Sharing out the kinetic energy in He₆H₃¹⁴⁺ as a piece of the honeycomb lattice

Nuclei 1–9, of charges 2, 2, 2, 1, 2, 2, 2, 1, 1, are fixed in the xy plane at (0,0), (0,4), (2,0), (2,2), (2,4), (3,1), (3,3), (5,1) and (5,3), with x in units of 0.25 and y in units of 0.25√3. An electron in ℝ³, at distances r₁, …, r₉ from them, has H = −½Δ − 2/r₁ − 2/r₂ − 2/r₃ − 1/r₄ − 2/r₅ − 2/r₆ − 2/r₇ − 1/r₈ − 1/r₉ in atomic units. How well do fragments of fewer than 9 nuclei bound its ground energy E from below?

Bounds are rounded outwards (lower ones down, upper ones up). Gaps, and the percentages of them closed, come from the printed bounds.

The point group C₂v makes the sites within {1,2}, {3,5}, {6,7} and {8,9} equivalent. The distances are
site | to 1,2 | to 3,5 | to 4 | to 6,7 | to 8,9
1 | 1.73 | 0.5, 1.80 | 1 | 0.866, 1.5 | 1.32, 1.80
3 | 0.5, 1.80 | 1.73 | 0.866 | 0.5, 1.32 | 0.866, 1.5
4 | 1 (×2) | 0.866 (×2) | – | 0.5 (×2) | 0.866 (×2)
6 | 0.866, 1.5 | 0.5, 1.32 | 0.5 | 0.866 | 0.5, 1
8 | 1.32, 1.80 | 0.866, 1.5 | 0.866 | 0.5, 1 | 0.866

If H is an average of Hamiltonians with charges on fewer sites, E is at least the average of their ground energies, since H's ground state is a trial state for each of these fragments. If each fragment's weight is shared among its images under C₂v, it's enough to match the total charges 4 on {1,2}, 4 on {3,5}, 1 on {4}, 4 on {6,7} and 2 on {8,9}. Single atoms do best with charge 15 each and the weights 4/15, 4/15, 1/15, 4/15 and 2/15, which gives E ≥ −112.5. For more sites, a search with linear programs picks weights, and charges in steps of 1. Beyond pairs it skips some sets of sites, favouring the most spread out. Pairs are certified in spheroidal coordinates, larger fragments by Birman–Schwinger.

With nearest-neighbour pairs:
−½Δ − 8/r₁ − 7/r₃ (sites 0.5 apart) ≥ −47.23, weight 1/2
−½Δ − 7/r₃ − 8/r₆ (sites 0.5 apart) ≥ −47.23, weight 1/14
−½Δ − 7/r₄ − 8/r₆ (sites 0.5 apart) ≥ −47.23, weight 1/7
−½Δ − 8/r₆ − 7/r₈ (sites 0.5 apart) ≥ −47.23, weight 2/7
The charges add up: (1/2)(8) = 4 on {1,2}; (1/2)(7) + (1/14)(7) = 4 on {3,5}; (1/7)(7) = 1 on {4}; (1/14)(8) + (1/7)(8) + (2/7)(8) = 4 on {6,7}; (2/7)(7) = 2 on {8,9}. So E ≥ −(1/2)(47.23) − (1/14)(47.23) − (1/7)(47.23) − (2/7)(47.23) ≥ −47.23.

With all pairs:
−½Δ − 8/r₁ − 8/r₄ (sites 1 apart) ≥ −40.17, weight 1/8
−½Δ − 7/r₁ − 7/r₇ (sites 1.5 apart) ≥ −29.19, weight 1/7
−½Δ − 7/r₁ − 7/r₉ (sites 1.80 apart) ≥ −28.39, weight 2/7
−½Δ − 7/r₃ − 7/r₅ (sites 1.73 apart) ≥ −28.55, weight 1/14
−½Δ − 8/r₃ − 8/r₇ (sites 1.32 apart) ≥ −38.08, weight 3/8
The charges add up: (1/8)(8) + (1/7)(7) + (2/7)(7) = 4 on {1,2}; (1/14)(14) + (3/8)(8) = 4 on {3,5}; (1/8)(8) = 1 on {4}; (1/7)(7) + (3/8)(8) = 4 on {6,7}; (2/7)(7) = 2 on {8,9}. So E ≥ −(1/8)(40.17) − (1/7)(29.19) − (2/7)(28.39) − (1/14)(28.55) − (3/8)(38.08) ≥ −33.63.

With triples:
−½Δ − 5/r₁ − 5/r₂ − 5/r₄ (sites 1.73, 1, 1 apart) ≥ −22.82, weight 3/655
−½Δ − 5/r₁ − 5/r₅ − 5/r₈ (sites 1.80, 1.32, 1.5 apart) ≥ −19.95, weight 204/655
−½Δ − 5/r₁ − 4/r₆ − 5/r₇ (sites 0.866, 1.5, 0.866 apart) ≥ −21.44, weight 20/131
−½Δ − 6/r₁ − 5/r₆ − 6/r₇ ≥ −28.54, weight 26/131
−½Δ − 5/r₁ − 5/r₇ − 5/r₈ (sites 1.5, 1.32, 1 apart) ≥ −21.94, weight 58/655
−½Δ − 5/r₃ − 4/r₄ − 5/r₅ (sites 0.866, 1.73, 0.866 apart) ≥ −20.99, weight 32/131
The charges add up: (3/655)(10) + (204/655)(5) + (20/131)(5) + (26/131)(6) + (58/655)(5) = 4 on {1,2}; (204/655)(5) + (32/131)(10) = 4 on {3,5}; (3/655)(5) + (32/131)(4) = 1 on {4}; (20/131)(9) + (26/131)(11) + (58/655)(5) = 4 on {6,7}; (204/655)(5) + (58/655)(5) = 2 on {8,9}. So E ≥ −(3/655)(22.82) − (204/655)(19.95) − (20/131)(21.44) − (26/131)(28.54) − (58/655)(21.94) − (32/131)(20.99) ≥ −22.33.

With quadruples:
−½Δ − 4/r₁ − 3/r₄ − 4/r₅ − 4/r₈ (sites 1, 1.80, 1.32, 0.866, 0.866, 1.5 apart) ≥ −18.66, weight 1/3
−½Δ − 4/r₁ − 4/r₅ − 4/r₆ − 3/r₇ (sites 1.80, 0.866, 1.5, 1.32, 0.5, 0.866 apart) ≥ −20.90, weight 10/21
−½Δ − 4/r₁ − 4/r₅ − 3/r₆ − 3/r₉ (sites 1.80, 0.866, 1.80, 1.32, 0.866, 1 apart) ≥ −16.78, weight 2/21
−½Δ − 4/r₁ − 4/r₅ − 4/r₆ − 4/r₉ ≥ −20.44, weight 2/21
The charges add up: (1/3)(4) + (10/21)(4) + (2/21)(4) + (2/21)(4) = 4 on {1,2}; (1/3)(4) + (10/21)(4) + (2/21)(4) + (2/21)(4) = 4 on {3,5}; (1/3)(3) = 1 on {4}; (10/21)(7) + (2/21)(3) + (2/21)(4) = 4 on {6,7}; (1/3)(4) + (2/21)(3) + (2/21)(4) = 2 on {8,9}. So E ≥ −(1/3)(18.66) − (10/21)(20.90) − (2/21)(16.78) − (2/21)(20.44) ≥ −19.72.

All 9 nuclei together, with 10 Sturmian shells each, give −18.245 ≤ E ≤ −18.194 in 1.9 s. Gaps are measured from −18.194.
fragments | site sets tried | lower | gap/(−E) | previous gap closed | added time
atoms | 5 | −112.5 | 518% | – | –
nearest-neighbour pairs | 4 | −47.23 | 160% | 69% | 60 ms
all pairs | 20 | −33.63 | 85% | 47% | 0.3 s
triples | 18 | −22.33 | 23% | 73% | 20 s
quadruples | 14 | −19.72 | 8.4% | 63% | 31 s

By weight, the chosen pairs are 1.47 apart, against 1.07 over all 36 pairs. Searching again without one pair and its equivalents takes −33.63 to −33.72 for {1,7}, −33.67 for {1,9}, −33.67 for {3,7}, −33.66 for {3,5} and −33.65 for {1,4}. The pair bound lets each fragment choose its own state, with these uncertified moments:
state | ⟨−½Δ⟩ | ⟨1/r⟩ at 1,2 | ⟨1/r⟩ at 3,5 | ⟨1/r⟩ at 4 | ⟨1/r⟩ at 6,7 | ⟨1/r⟩ at 8,9
{1,4}, charges 8, 8 | 31.1 | 4.46 | – | 4.46 | – | –
{1,7}, charges 7, 7 | 24.4 | 3.83 | – | – | 3.83 | –
{1,9}, charges 7, 7 | 24.5 | 3.78 | – | – | – | 3.78
{3,5}, charges 7, 7 | 24.5 | – | 3.79 | – | – | –
{3,7}, charges 8, 8 | 31.9 | – | 4.37 | – | 4.37 | –
all 9 | 4.1 | 1.02 | 1.37 | 2.13 | 2.03 | 1.29
On average they pay 28.1 of kinetic energy for 61.7 of attraction, where the real state pays 4.1 for 22.3.